Three lower bounds compared for a linear rotor in an axial field

(a) A linear rotor has H = L² + V with V = −cos θ + 4 cos²θ, in units of its rotational constant. E₀ is its lowest energy with L_z = 2. Bound E₀ by a solvable potential, by a factorization and by Temple's inequality.
(b) As in (a), with V = −10 cos θ + 4 cos²θ.

Bounds are rounded outwards (lower ones down, upper ones up), and energy variances are rounded up. Gaps, percentages and ratios of misses come from the rounded numbers as printed.

(a) Writing ψ = f(θ) sin²θ e^(2iϕ) turns H into −∇² + V on f, where ∇²f = f″ + 5f′ cot θ, with weight sin⁵θ, and V gains the constant 6. With c = cos θ ∈ [−1, 1] and the constant 6 included, V = 4c² − c + 6.

Without V, level n is n(n + 5). Since
  V − 95/16 = 4c² − c + 1/16 = 4(c − 1/8)² ≥ 0
min–max gives E₀ ≥ 95/16.

For real W(θ), integrating ‖f′ + Wf‖² by parts gives H = A†A + U, with A = d/dθ + W and U = V + div W − W², where div W = W′ + 5W cot θ. As A†A ≥ 0, E₀ ≥ inf U, and a number lies under U if the difference can be written with no negative term. With W = ac sin θ, U = a²c⁴ + (−a² + 7a + 4)c² − c + 6 − a, and inf U is largest near a = −0.361. For W = −(c/3) sin θ,
  div W = 1/3 − 7c²/3 and W² = c²/9 − c⁴/9
  U = c⁴/9 + 14c²/9 − c + 19/3
  U − 37/6 = c⁴/9 + 14c²/9 − c + 1/6 = (3/2)(c − 1/3)² + c⁴/9 + c²/18 ≥ 0
so E₀ ≥ 37/6 > 6.16666.

Let E₁ be the next level in this sector. Without V, level n is n(n + 5). Since
  V − 47/8 = 4c² − c + 1/8 = 2(c − 1/4)² + 2c² ≥ 0
min–max gives E₁ ≥ 6 + 47/8 = 95/8. If E₁ ≥ ρ, then (H − E₀)(H − ρ) ≥ 0, so a state of mean energy η < ρ and variance σ² gives Temple's bounds η − σ²/(ρ − η) ≤ E₀ ≤ η.

For f = 1 + c/8 − c²/4, (H − 7)f = −c⁴ + 3c³/4 + 5c²/8 − 3c/8 − 1/2. Averaging over the normalized measure, ⟨cⁿ⁺²⟩/⟨cⁿ⟩ = (n + 1)/(n + 7) and odd moments vanish, so ⟨c²⟩ = 1/7, ⟨c⁴⟩ = 1/21, ⟨c⁶⟩ = 5/231 and ⟨c⁸⟩ = 5/429. Then
  ‖f‖² = ⟨c⁴/16 − c³/16 − 31c²/64 + c/4 + 1⟩ = 1/336 − 31/448 + 1 = 1255/1344
  (f, (H − 7)f) = ⟨c⁶/4 − 5c⁵/16 − 17c⁴/16 + 59c³/64 + 45c²/64 − 7c/16 − 1/2⟩ = 5/924 − 17/336 + 45/448 − 1/2 = −6575/14784
  ‖(H − 7)f‖² = ⟨c⁸ − 3c⁷/2 − 11c⁶/16 + 27c⁵/16 + 53c⁴/64 − 39c³/32 − 31c²/64 + 3c/8 + 1/4⟩ = 5/429 − 5/336 + 53/1344 − 31/448 + 1/4 = 10427/48048
so η = 7 + (−6575/14784)/(1255/1344) = 18012/2761 and σ² = (10427/48048)/(1255/1344) − (1315/2761)² < 0.00557. Thus E₀ ≥ 18012/2761 − 0.00557/(95/8 − 18012/2761) > 6.52268.

So 6.52268 ≤ E₀ ≤ 6.52373, a gap of 0.016% of the height above the bottom of the well (6.59). Numerically (uncertified) E₀ ≈ 6.523436. On the same scale the lower bounds 5.93750, 6.16666 and 6.52268 miss it by 8.9%, 5.4% and 0.011%, and the upper by 0.0045%. Here Temple's inequality comes 0.356776/0.000756 ≈ 472 times closer than the factorization.

(b) With c = cos θ ∈ [−1, 1] and the constant 6 included, V = 4c² − 10c + 6.

Without V, level n is n(n + 5). Since
  V = 4c² − 10c + 6 = (1 − c)(6 − 4c) ≥ 0
min–max gives E₀ ≥ 0.

With W = (bc + a) sin θ, U = b²c⁴ + 2abc³ + (a² − b² + 7b + 4)c² + (−2ab + 6a − 10)c − a² − b + 6, and inf U is largest near a = 1.34 and b = −0.555. For W = (67/50 − 11c/20) sin θ,
  div W = −77c²/20 + 201c/25 + 11/20 and W² = −121c⁴/400 + 737c³/500 − 14931c²/10000 − 737c/500 + 4489/2500
  U = 121c⁴/400 − 737c³/500 + 16431c²/10000 − 243c/500 + 5943/1250
  U − 471/100 = (c − 1/5)²[(1 − c)(2101/2000 − 121c/400) + 1471/40000] + (101/40000)(c + 3/5)² ≥ 0
so E₀ ≥ 471/100 = 4.71.

Without V, level n is n(n + 5). Since
  V = 4c² − 10c + 6 = (1 − c)(6 − 4c) ≥ 0
min–max gives E₁ ≥ 6.

For f = 1 + c, (H − 5)f = 4c³ − 6c² − 3c + 1. Averaging over the normalized measure, ⟨cⁿ⁺²⟩/⟨cⁿ⟩ = (n + 1)/(n + 7) and odd moments vanish, so ⟨c²⟩ = 1/7, ⟨c⁴⟩ = 1/21 and ⟨c⁶⟩ = 5/231. Then
  ‖f‖² = ⟨c² + 2c + 1⟩ = 1/7 + 1 = 8/7
  (f, (H − 5)f) = ⟨4c⁴ − 2c³ − 9c² − 2c + 1⟩ = 4/21 − 9/7 + 1 = −2/21
  ‖(H − 5)f‖² = ⟨16c⁶ − 48c⁵ + 12c⁴ + 44c³ − 3c² − 6c + 1⟩ = 80/231 + 4/7 − 3/7 + 1 = 344/231
so η = 5 + (−2/21)/(8/7) = 59/12 and σ² = (344/231)/(8/7) − (1/12)² = 2053/1584. Thus E₀ ≥ 59/12 − (2053/1584)/(6 − 59/12) = 532/143 > 3.720.

So 4.710 ≤ E₀ ≤ 4.917, a gap of 1.9% of the height above the bottom of the well (10.8). Numerically (uncertified) E₀ ≈ 4.7887. On the same scale the lower bounds 0.000, 4.710 and 3.720 miss it by 44%, 0.73% and 9.9%, and the upper by 1.2%. Here the factorization comes 1.0687/0.0787 ≈ 14 times closer than Temple's inequality.